Choosing moments to bound the energy of a seven-site cluster with 15 bonds in the Hubbard model

The seven sites have one orbital each, and the 15 bonds are 1–2–…–7, 1–4, 1–6, 1–7, 2–5, 2–6, 2–7, 3–7, 4–6 and 4–7. The Hamiltonian is H = −t Σ hᵢⱼ + U Σ nᵢ↑nᵢ↓, where hᵢⱼ = Σσ (c†ᵢσ cⱼσ + h.c.) hops along a bond. Here t = 1 and U = 12, so energies are in units of t.

E₀ is the lowest energy of this finite lattice model with six electrons. Which of nine families of constraints raise a lower bound on it most?

Bounds are rounded outwards (lower ones down, upper ones up), and in the table of candidates, shares between 1.5% and 2% are rounded down. Unless stated otherwise, gaps and percentages come from the printed numbers.

The one-electron levels are −4.4253, −0.6180, −0.1645, 0, 1.1067, 1.6180 and 2.4830, so six free electrons close a shell below a gap of 0.1645, at a total of −10.42. With the interaction, the best determinant found, with Sᶻ = 1, gives E₀ ≤ −3.961, and a Lanczos vector of spin 0 over 1225 determinants gives E₀ ≤ −5.024. Their difference, 1.063, serves as the correlation energy.

A ground state makes the matrix ⟨A†B⟩ positive semidefinite for A, B in any list of operators, and has ⟨A†(Σnᵢ − 6)⟩ = 0, so the least ⟨H⟩ under these conditions is a lower bound. The first list has 1, cᵢσ, nᵢ, nᵢ↑nᵢ↓, cᵢ↑cᵢ↓, the spins Sᵢ and their adjoints. Averaging over spin rotations and the four permutations of the sites that preserve H leaves 75 unknown moments, and the bound is −10.193. No state has the optimal moments found. They make site 3 empty, single and double with probabilities p₀ = 0.000, p₁ = 1.000 and p₂ = 0.000, for which Cauchy–Schwarz limits √(⟨h₂₃⟩² + ⟨h₃₄⟩² + ⟨h₃₇⟩²) to √(8p₁)(√p₀ + √p₂) = 0.00, yet they have √(0.567² + 0.567² + 1.276²) = 1.51.

At site 3 the equations of motion are
  [c₃↑, H] = −c₂↑ − c₄↑ − c₇↑ + 12n₃↓c₃↑,
  [n₃↓c₃↑, H] = 12n₃↓c₃↑ − (n₃↓c₂↑ − S⁻₃c₂↓ + c†₂↓c₃↑c₃↓) − (n₃↓c₄↑ − S⁻₃c₄↓ + c†₄↓c₃↑c₃↓) − (n₃↓c₇↑ − S⁻₃c₇↓ + c†₇↓c₃↑c₃↓).
They suggest some of these nine candidates, each taken together with adjoints, spin-rotated images and i ↔ j:
- Hubbard operators: nᵢ↓cᵢ↑ on the 7 sites
- bond hops: c†ᵢσ cⱼσ′ on the 15 bonds
- spin-dressed electrons: Sᶻᵢcⱼ↑ + S⁻ᵢcⱼ↓ on the 15 bonds
- pair-dressed holes: c†ⱼ↓cᵢ↑cᵢ↓ on the 15 bonds
- spin-3/2 operators: S⁺ᵢcⱼ↓ on the 15 bonds
- exchange operators: Sᵢ·Sⱼ on the 15 bonds
- distant spin dressings: Sᶻᵢcₖ↑ + S⁻ᵢcₖ↓ on the 6 pairs i, k two bonds apart
- distant charge dressings: nᵢcₖ↑ on the 6 pairs i, k two bonds apart
- two-site density matrices: ρ ⪰ 0 on the 15 bonds

Each round tries every candidate left. The table gives the share of the remaining gap that it closes, and the best is kept. A row ends when its family is kept. We stop after six rounds. Figures for sets whose bounds aren't printed use unrounded values.

candidate | round 1 | round 2 | round 3 | round 4 | round 5 | round 6
Hubbard operators | 68%
bond hops | 46% | 15% | 5% | 1.7% | 8% | 4%
spin-dressed electrons | 0% | 62%
pair-dressed holes | 27% | 4% | 9% | 21%
spin-3/2 operators | 0% | 0% | 15% | 3% | 1% | 0.3%
exchange operators | 0% | 0% | 0.2% | 1% | 0.5% | 0.1%
distant spin dressings | 0% | 45% | 47%
distant charge dressings | 1% | 18% | 8% | 6% | 14%
two-site density matrices | 30% | 13% | 0.1% | 0.3% | 3% | 0.1%

round | added | moments | largest block | seconds for the kept set | E₀ ≥ | gap/correlation energy
1 | Hubbard operators | 102 | 8 | 0.03 | −6.667 | 155%
2 | spin-dressed electrons | 289 | 19 | 0.1 | −5.652 | 59%
3 | distant spin dressings | 409 | 25 | 0.2 | −5.355 | 31%
4 | pair-dressed holes | 702 | 36 | 0.5 | −5.285 | 25%
5 | distant charge dressings | 903 | 42 | 0.8 | −5.248 | 21%
6 | bond hops | 952 | 42 | 0.8 | −5.239 | 20%

The spin-dressed electrons work together with the Hubbard operators: they raise the bound by under 0.001 in round 1, but by 1.015 in round 2. Once the Hubbard operators are in, the gain from bond hops falls from 2.374 to 0.241. Leaving one family out of the final set multiplies its gap by 5.9 (Hubbard operators), 3.5 (spin-dressed electrons), 2.1 (distant spin dressings), 1.42 (pair-dressed holes), 1.12 (distant charge dressings) and 1.04 (bond hops).

Here are some uncertified moments of the optima found, beside the symmetry-averaged trial state's. Spin correlations are left out where the energy needn't fix them yet.

moment | round 1 | round 2 | round 6 | trial state
⟨n₁⟩ | 0.917 | 0.884 | 0.907 | 0.950
⟨n₂⟩ | 0.838 | 0.871 | 0.838 | 0.821
⟨n₃⟩ | 0.858 | 0.877 | 0.872 | 0.883
⟨n₆⟩ | 0.845 | 0.810 | 0.837 | 0.821
⟨n₁↑n₁↓⟩ | 0.019 | 0.017 | 0.017 | 0.017
⟨n₂↑n₂↓⟩ | 0.015 | 0.020 | 0.019 | 0.019
⟨n₃↑n₃↓⟩ | 0.009 | 0.015 | 0.015 | 0.016
⟨n₆↑n₆↓⟩ | 0.025 | 0.019 | 0.022 | 0.021
⟨h₁₂⟩ | 0.551 | 0.300 | 0.310 | 0.340
⟨h₁₆⟩ | 0.431 | 0.534 | 0.457 | 0.286
⟨h₂₃⟩ | 0.581 | 0.448 | 0.448 | 0.393
⟨h₂₆⟩ | 0.450 | 0.499 | 0.485 | 0.539
⟨h₃₇⟩ | 0.663 | 0.705 | 0.677 | 0.749
⟨S₁·S₂⟩ | – | −0.129 | −0.116 | −0.390
⟨S₁·S₆⟩ | – | −0.197 | −0.177 | −0.040
⟨S₂·S₃⟩ | – | −0.156 | −0.083 | −0.114
⟨S₂·S₆⟩ | – | −0.161 | −0.125 | −0.057

The mean occupations per one-electron orbital, each rounded on its own, are:

level | round 1 | round 2 | round 6 | trial state
−4.4253 | 1.856 | 1.664 | 1.652 | 1.647
−0.6180 | 1.220 | 1.278 | 1.305 | 1.344
−0.1645 | 1.065 | 1.157 | 1.055 | 0.915
0.0000 | 0.982 | 1.106 | 1.004 | 1.000
1.1067 | 0.700 | 0.383 | 0.444 | 0.519
1.6180 | 0.177 | 0.265 | 0.369 | 0.373
2.4830 | 0.001 | 0.146 | 0.171 | 0.202

With the multipliers checked in interval arithmetic, the families kept give −5.239 ≤ E₀ ≤ −5.024. For other values of U, here is the bracket with the first list and Hubbard operators, and the share of it that one more family closes.

U | −8 | −2 | 1 | 2 | 4 | 8 | 16
E₀ ≤ | −27.998 | −13.957 | −9.193 | −8.315 | −7.045 | −5.715 | −4.607
E₀ ≥ | −29.016 | −14.345 | −9.499 | −8.920 | −8.131 | −7.236 | −6.266
bond hops | 0.2% | 0.1% | 4% | 2% | 6% | 14% | 13%
spin-dressed electrons | 12% | 15% | 66% | 64% | 61% | 62% | 61%
pair-dressed holes | 10% | 11% | 6% | 3% | 3% | 4% | 4%
spin-3/2 operators | 0% | 0% | 0% | 0% | 0% | 0% | 0%
exchange operators | 0% | 0% | 0% | 0% | 0% | 0% | 0%
distant spin dressings | 11% | 42% | 59% | 47% | 40% | 43% | 46%
distant charge dressings | 10% | 28% | 26% | 20% | 17% | 16% | 20%
two-site density matrices | 2% | 0% | 0% | <0.1% | 2% | 8% | 18%